A quantum dot with 30 nuclei, in a field

An electron spin 1/2 has H = 4000 Sᶻ + Σ A S·I (model values, MHz) with 6 × ¹¹⁵In (I = 9/2, A = 20) and 24 × ⁷⁵As (I = 3/2, A = 15). Bound the lowest energy E at M = Sᶻ + Σ Iᶻ = −77/2, 1/2 and 89/2.

Bounds are rounded outwards (lower ones down, upper ones up), and the pieces' minima and the coefficients in Hψ/ψ are rounded down. Gains and percentages come from the printed bounds.

A star of bonds has no sign problem, so by Perron–Frobenius each group's total spin K is maximal in the lowest state, K = (27, 36). Give each a piece A S·K + βSᶻ − μm, with m = Sᶻ + Kᶻ. These sum to H − μM if Σβ = 4000 + μ, and then E ≥ μM + the sum of their minima. Their lower Breit–Rabi levels are −A/4 − μm − ½√(A²(K+½)² + 2Aβm + β²), or AK/2 ± β/2 − μm in the stretched states m = ±(K+½). With μ = 0, β = (2203, 1797) gives E ≥ −1373.475 − 1170.238 = −2543.713 at every M.

Barta's bound is E ≥ min Hψ/ψ for any ψ > 0, with the off-diagonal elements made negative. View a group as 2K qubits with n up, and take ψ = Π zⁿ. To the diagonal energy, flip-flops add −Σ|A|z(2K − n)/2 with the electron up, and −Σ|A|n/(2z) with it down.

M = −77/2. The basis state Sᶻ = −1/2, Kᶻ = (−2, −36) gives E ≤ −(4000 − 20×2 − 15×36)/2 = −1710. With μ = −10.3 the minima are:
  A = 20, β = 2359, at m = −13/2: −5 − 66.95 − ½√(550² − 613340 + 2359²) ≥ −1218.035
  A = 15, β = 1630.7, at m = −63/2: −3.75 − 324.45 − ½√(547.5² − 1541011.5 + 1630.7²) ≥ −923.584
So E ≥ −1218.035 − 923.584 + 396.55 = −1745.069. With z = (5.166, 1.691), Hψ/ψ is at least:
  electron up, Σn = 24: −2242.78 + 61.66n₁ + 20.182n₂, least at (0, 24): −1758.412
  electron down, Σn = 25: −1460 − 11.936n₁ − 11.936n₂, least at (25, 0): −1758.4
So E ≥ −1758.412 by Barta. Diagonalizing 51 states certifies [−1744.444, −1744.443], with ⟨Kᶻ⟩ ≈ (−6.59, −31.42).

M = 1/2. The basis state Sᶻ = −1/2, Kᶻ = (27, −26) gives E ≤ −(4000 + 20×27 − 15×26)/2 = −2075. With μ = −8.1 the minima are:
  A = 20, β = 1591, at m = 33/2: −5 + 133.65 − ½√(550² + 1050060 + 1591²) ≥ −856.724
  A = 15, β = 2400.9, at m = −31/2: −3.75 − 125.55 − ½√(547.5² − 1116418.5 + 2400.9²) ≥ −1241.467
So E ≥ −856.724 − 1241.467 − 4.05 = −2102.241. With z = (6.7, 7.1), Hψ/ψ is at least:
  electron up, Σn = 63: −5992 + 77n₁ + 60.75n₂, least at (0, 63): −2164.75
  electron down, Σn = 64: −1460 − 11.493n₁ − 8.557n₂, least at (54, 10): −2166.192
So E ≥ −2166.192 by Barta. Diagonalizing 110 states certifies [−2100.767, −2100.766], with ⟨Kᶻ⟩ ≈ (16.52, −15.53).

M = 89/2. The basis state Sᶻ = −1/2, Kᶻ = (27, 18) gives E ≤ −(4000 + 20×27 + 15×18)/2 = −2405. With μ = −6.8 the minima are:
  A = 20, β = 1097.2, at m = 49/2: −5 + 166.6 − ½√(550² + 1075256 + 1097.2²) ≥ −641.769
  A = 15, β = 2896, at m = 35/2: −3.75 + 119 − ½√(547.5² + 1520400 + 2896²) ≥ −1482.168
So E ≥ −641.769 − 1482.168 − 302.6 = −2426.537. With z = (25.2, 33.9), Hψ/ψ is at least:
  electron up, Σn = 107: −30454 + 262n₁ + 261.75n₂, least at (35, 72): −2438
  electron down, Σn = 108: −1460 − 10.397n₁ − 7.722n₂, least at (54, 54): −2438.426
So E ≥ −2438.426 by Barta. Diagonalizing 39 states certifies [−2423.9094, −2423.9093], with ⟨Kᶻ⟩ ≈ (24.82, 20.18).

Each bound's distance from the upper end of E's enclosure, relative to that end's gain below the basis state. The last two bounds optimize a log ψ that is quadratic in the n's:
M | gain | pieces | Barta | quadratic, lower | quadratic, upper
−77/2 | 34.443 | 1.8% | 41% | −1744.475 (0.093%) | −1744.443 (<0.01%)
1/2 | 25.766 | 5.7% | 254% | −2104.02 (13%) | −2100.763 (0.012%)
89/2 | 18.9093 | 14% | 77% | −2426.76 (15%) | −2423.9056 (0.020%)